Ising model on the square-hexagon-dodecagon lattice, with J₁, J₁′, J₂, W and h

The infinite square-hexagon-dodecagon lattice has sites (1,−4), (3,−4), (4,−3), (4,−1), (−4,1), (3,1), (4,2), (−4,3), (1,3), (−3,4), (−1,4), (2,4), repeated with periods (5,5) and (−5,10), with metric R² = x² + xy + y². Each site has a spin σ = ±1, and H = Σ J σᵢσⱼ + Σ W σᵢσⱼσₖ − Σ h σᵢ, counting each pair once, with couplings labelled by symmetry class. W acts on every image of the right triangle (3,1), (4,2), (1,3) (1 per site).

class | R² | example | pairs per site
1 | 3 | (3,1) to (4,2) | 1/2
1′ | 3 | (4,−1) to (3,1) | 1/2
2 | 4 | (3,1) to (1,3) | 1/2

Bound the ground-state energy per site, E₀, for (J₁, J₁′, J₂, W, h) = (20, −21, 8, 6, 1), (3, −3, −2, −1, 1) and (−5, 4, −1, 1, 2).

With spatial averages M = ⟨σ⟩, C = ⟨σᵢσⱼ⟩ and T = ⟨σᵢσⱼσₖ⟩, the energy per site is E = (1/2)J₁C₁ + (1/2)J₁′C₁′ + (1/2)J₂C₂ + WT − hM. An inequality that holds in every state of a small cluster can be averaged over all the cluster's symmetry images. That makes it a linear constraint on these moments in any configuration, periodic or not. Below, a, b, c, … are the values on a cluster's sites, in order, and brackets give the classes of their pairs. Each step adds a constraint that the last optimum violates, and minimizes E again. The steps were picked from a wider search, with the final certificate known.

For (20, −21, 8, 6, 1), E = −M + 10C₁ − (21/2)C₁′ + 4C₂ + 6T. Term by term, E ≥ −63/2 at the moments (M, C₁, C₁′, C₂, T) = (1, −1, 1, −1, −1).
On the pair a (3,1), b (1,3) [in class 2], L₁ = ⟨(1−a)(1−b)⟩ = 1 − 2M + C₂ ≥ 0. It was −2 at the last optimum; now linear programming gives E ≥ −61/2 at (0, −1, 1, −1, −1).
On the right triangle a (3,1), b (4,2), c (1,3) [ab in class 1; abc in T], ⟨(1−a)(1−b)(1+c) + (1+a)(1+b)(1+c)⟩ = 2 + 2M + 2C₁ + 2T, so L₂ = 1 + M + C₁ + T ≥ 0. It was −1; now E ≥ −49/2 at (0, −1, 1, −1, 0).
On a (4,−1), b (7,−1), c (3,1), d (6,1), e (4,2), add these lines, whose means follow the arrows:
  2ce + bd → 3C₁
  −de − 2ac → −3C₁′
  ab − ae → 0, in a further class 4, with R² = 9
Over 2⁵ states the least sum is −4, so L₃ = 4 + 3C₁ − 3C₁′ ≥ 0. It was −2; now E ≥ −131/6 at (0, −1/3, 1, −1, −2/3).
On the rectangle a (3,1), b (4,2), c (1,3), d (2,4), add:
  ac + bd → 2C₂
  abc + abd + acd + bcd → 4T
Over 2⁴ states the least sum is −2, so L₄ = 1 + C₂ + 2T ≥ 0. It was −4/3; now E ≥ −107/6 at (0, −1/3, 1, −1, 0).
The certificate is E + 107/6 = (1/2)L₁ + (10/3)L₃ + 3L₄ + (1/2)(1 − C₁′) + (1/2)(1 + C₂), in which no term is negative. From above, a search of periodic cells suggests σ = −1 only where x − y ≡ 2, 5, 10, 13, 22, 23 mod 30 (24-site cell). Per cell 8 of 12, 0 of 12 and 12 of 12 pairs are antiparallel, which matches the optimum, so E₀ = −107/6.
Relative to the ordering energy (a uniformly random configuration’s energy minus this one’s), 107/6, the gap went 77%, 71%, 37%, 22%, 0, and dropping one constraint reopens it to 5.6% (L₁), 37% (L₃) or 22% (L₄). For general couplings the multipliers are h/2 on L₁, J₁/6 on L₃, W/2 on L₄, (−J₁ − J₁′)/2 on (1 − C₁′) and (J₂ − W − h)/2 on (1 + C₂). Varying W alone, the proof holds for 0 ≤ W ≤ 7. Above 7 the structure is beaten by σ = −1 only at (1,−7), (2,−6), (4,−3), (8,1), (−11,2), (2,4), (1,6), (1,11), with periods (5,5), (15,−15) (24-site cell), with moments (1/3, −1/3, 1, −1/3, −1/3).

For (3, −3, −2, −1, 1), E = −M + (3/2)C₁ − (3/2)C₁′ − C₂ − T. With L₁ to L₄, E ≥ −5 at (1, −1, 1/3, 1, 1).
On (3,1), (4,2) [in class 1], L₅ = ⟨(1−a)(1−b)⟩ = 1 − 2M + C₁ ≥ 0. It was −2; now E ≥ −13/3 at (1/3, −1/3, 1, 1, 1).
On the sites of L₂, ⟨(1−a)(1−b)(1−c) + (1+a)(1+b)(1−c)⟩ = 2 − 2M + 2C₁ − 2T, so L₆ = 1 − M + C₁ − T ≥ 0. It was −2/3; now E ≥ −11/3 at (1/3, −1/3, 1, 1, 1/3).
The certificate is E + 11/3 = (1/6)L₃ + L₆ + (1 − C₁′) + (1 − C₂). Take σ = −1 only at (1,−4), (3,−4), (−1,−3), (4,−3), (−3,−1), (4,−1), (−4,1), (3,1), (−4,3), (1,3), (−3,4), (−1,4), with periods (15,0), (0,15) (36-site cell). Per cell 12 of 18, 0 of 18 and 0 of 18 pairs are antiparallel, which matches the optimum, so E₀ = −11/3.
Relative to the ordering energy, 11/3, the gap went 36%, 18%, 0, and dropping one constraint reopens it to 9.1% (L₃) or 18% (L₆). The simpler choice of σ = +1 everywhere has moments (1, 1, 1, 1, 1), so the certificate's nonzero term is L₃ = 4, and it lies (1/6)·4 = 2/3 above the lower bound.

For (−5, 4, −1, 1, 2), E = −2M − (5/2)C₁ + 2C₁′ − (1/2)C₂ + T. With L₁ to L₆, E ≥ −8 at (1, 1, −1, 1, −1).
On (4,−1), (3,1) [in class 1′], L₇ = ⟨(1−a)(1−b)⟩ = 1 − 2M + C₁′ ≥ 0. It was −2; now E ≥ −6 at (0, 1, −1, 1, −1).
On the sites of L₂, ⟨(1−a)(1+b)(1−c) + (1+a)(1−b)(1−c)⟩ = 2 − 2M − 2C₁ + 2T, so L₈ = 1 − M − C₁ + T ≥ 0. It was −1; now E ≥ −5 at (0, 1, −1, 1, 0).
On the sites of L₃, add:
  −bd − 2ce → −3C₁
  2ac + de → 3C₁′
  ab − ae → 0, in class 4
Over 2⁵ states the least sum is −4, so L₉ = 4 − 3C₁ + 3C₁′ ≥ 0. It was −2; now E ≥ −4 at (1/3, 1, −1/3, 1, 1/3).
The certificate is E + 4 = (1/2)L₇ + L₈ + (1/2)L₉ + (1/2)(1 − C₂). Take σ = −1 only where 2x + y ≡ 2, 13 mod 15 (12-site cell). Per cell 0 of 6, 4 of 6 and 0 of 6 pairs are antiparallel, which matches the optimum, so E₀ = −4.
Relative to the ordering energy, 4, the gap went 100%, 50%, 25%, 0, and dropping one constraint reopens it to 17% (L₇), 33% (L₈) or 25% (L₉). For general couplings the multipliers are (h − W)/2 on L₇, W on L₈, (J₁′ + W − h)/6 on L₉, (h − J₁ − J₁′ − 3W)/2 on (1 − C₁) and −J₂/2 on (1 − C₂). Varying h alone, the proof holds for 2 ≤ h ≤ 5. Above 5 the structure is beaten by σ = +1 everywhere, with moments (1, 1, 1, 1, 1).

The searches whose results were kept took 0.3 s.